The π population of N2 in isoxazole from density matrices under an energy cap

Isoxazole, C₃H₃NO, is the planar ring O–N–CH–CH–CH, numbered 1 to 5 in that order. The ring atoms lie on a circle in the yz plane, with z pointing from its centre to O1 and numbers increasing from +z towards +y, and outside bonds are radial. It has O1–N2 = 1.38, N2–C3 = 1.31, C3–C4 = 1.43, C4–C5 = 1.37, C5–O1 = 1.33 and C–H = 1.09 Å. Ĥ is the Coulomb Hamiltonian of 6 π electrons (30 more are frozen) in 5 orbitals: π₁² π₂² π₃² of Hartree–Fock (RHF) in cc-pVDZ, and the 2 virtual π combinations closest to the STO-3G space. Its rounded integrals define a finite-basis problem, not the continuum one. Energies are in mEh, with totals counted from E(RHF) = −244.600 Eh. The Fock levels are π₁ −661 (57% on O1), π₂ −429 (40% on C3), π₃ −363 (37% on C4), π₄ 211 (32% on C5) and π₅ 331 (38% on C4). Percentages are uncertified weights of orbitals on atoms and, below, of vectors in excitations i → a of the RHF determinant (only the largest are listed).

ψ is the lowest of 50 ¹A′ states (in Cs), and A is the π population of N2, the number of electrons in its atomic orbital. Operators are projected on these states. Atomic orbitals are the valence STO-3G functions, projected on the active orbitals and Löwdin-orthogonalized. Enclose ⟨A⟩ in ψ by semidefinite programs over the 190 elements of the one- and two-electron density matrices, given the electron number N, the spin S and an upper bound U on the energy. Bounds are rounded outwards. Widths are taken from the printed bounds; other table entries, intermediate steps and diagnostics use unrounded values.

The one-electron matrix of A has the rounded eigenvalues 0 (×4), 1. Filling the unrounded ones from either end with 3 pairs gives A₋ = 0 ≤ A ≤ A₊ = 2. Shell by shell, RHF gives 2×0.1742 (π₁) + 2×0.1784 (π₂) + 2×0.2718 (π₃) ≈ 1.249. Every state has ⟨O†O⟩ ≥ 0 for O ~ aa (D), a†a† (Q) and a†a (G), and ⟨O†O + OO†⟩ ≥ 0 for aaa (T1) and a†aa (T2). For O ~ a†a that keep its spin and spatial symmetry, the eigenstate ψ also obeys 10 Brillouin equations ⟨[Ĥ, O]⟩ = 0 (B) and, being the lowest, stability, ⟨[O†, [Ĥ, O]]⟩ ≥ 0 (St). So ⟨A⟩ lies between the extremes of A over all density matrices that pass these tests and have ⟨Ĥ⟩ ≤ U; no gap is needed. With U = −52.92, from full CI, verified dual solutions give these intervals, whose widths are in units of 0.0416, the distance from RHF's 1.2489 to the uncertified true 1.2073:
conditions | largest block | seconds | energy ≥ | ⟨A⟩ | width
D and occupations ≤ 2 | 15 | 0.10 | −1283 | [A₋, A₊] | 48
DQ | 15 | 0.16 | −98 | [0.88, 1.55] | 16
DQG | 25 | 0.32 | −56.3 | [1.11, 1.31] | 4.8
DQG + B | 25 | 0.31 | −56.3 | [1.184, 1.235] | 1.2
DQG + T1 + T2 | 125 | 3.2 | −52.937 | [1.200, 1.214] | 0.34
DQG + T1 + T2 + B | 125 | 3.3 | −52.937 | [1.2055, 1.2091] | 0.087

B removes 75% of the DQG width. It cannot raise the energy bound, since the relaxed set is closed under orbital rotations. T1 and T2 take the distance from that bound to U from 3.38 to 0.017, for which a square-root law predicts a width of 0.2×√(0.017/3.38) ≈ 0.014; it is 0.014. Keeping occupations between 0 and 2, DQG + B gives [1.181, 1.243] without D, [1.15, 1.29] without Q and [1.10, 1.32] without G.

On states of this N and S, with the squares O†O sorted by O's spin, the DQG certificates read, with rounded multipliers, A − 1.11 ⪰ 0.0140(U − Ĥ) + squares, whose mean in ψ includes 34% from singlet Q, 34% from singlet G and 17% from triplet G; and 1.31 − A ⪰ 0.0143(U − Ĥ) + squares, whose mean in ψ includes 33% from singlet Q, 31% from singlet G and 17% from triplet G. DQG's extreme one-electron density matrices (uncertified) differ most in:
element | of A | at the minimum | in ψ | at the maximum
π₃–π₄ | 0.277 | −0.105 | −0.040 | 0.036
π₁–π₄ | 0.222 | −0.033 | 0.005 | 0.050
π₃–π₅ | 0.159 | −0.032 | −0.004 | 0.028
π₂–π₄ | 0.224 | −0.037 | −0.005 | 0.021
The minimum has |⟨[Ĥ, O]⟩| = 72 for the rotation of π₃ into π₄, and a violated doublet T2 condition, led by a†(π₃) a(π₂) a(π₄). The maximum has |⟨[Ĥ, O]⟩| = 70 for the rotation of π₃ into π₄, and a violated doublet T2 condition, led by a†(π₃) a(π₂) a(π₄).

Looser caps give these intervals, beside the extremes over genuine states under the same cap:
cap U | all ¹A′ states (uncertified) | DQG | DQG + B | DQG + B + St
none | – | [A₋, A₊] | [0.06, 1.99] | [0.58, 1.75]
0 (RHF) | [0.83, 1.59] | [0.82, 1.60] | [1.09, 1.34] | [1.09, 1.34]
−51.2 (CISD) | [1.14, 1.28] | [1.09, 1.33] | [1.177, 1.242] | [1.177, 1.242]
−52.92 (full CI) | [1.202, 1.213] | [1.11, 1.31] | [1.184, 1.235] | [1.184, 1.235]

Under the RHF and CISD caps, DQG + B gives a narrower interval than perfect knowledge of which density matrices belong to states would. With no cap, B and St leave 58% of DQG's interval, and B alone 96%. The RHF value, 1.24892, is first excluded by DQG + B, and DQG + T1 + T2 + B proves that correlation in this space lowers ⟨A⟩ by 0.0398 to 0.0435.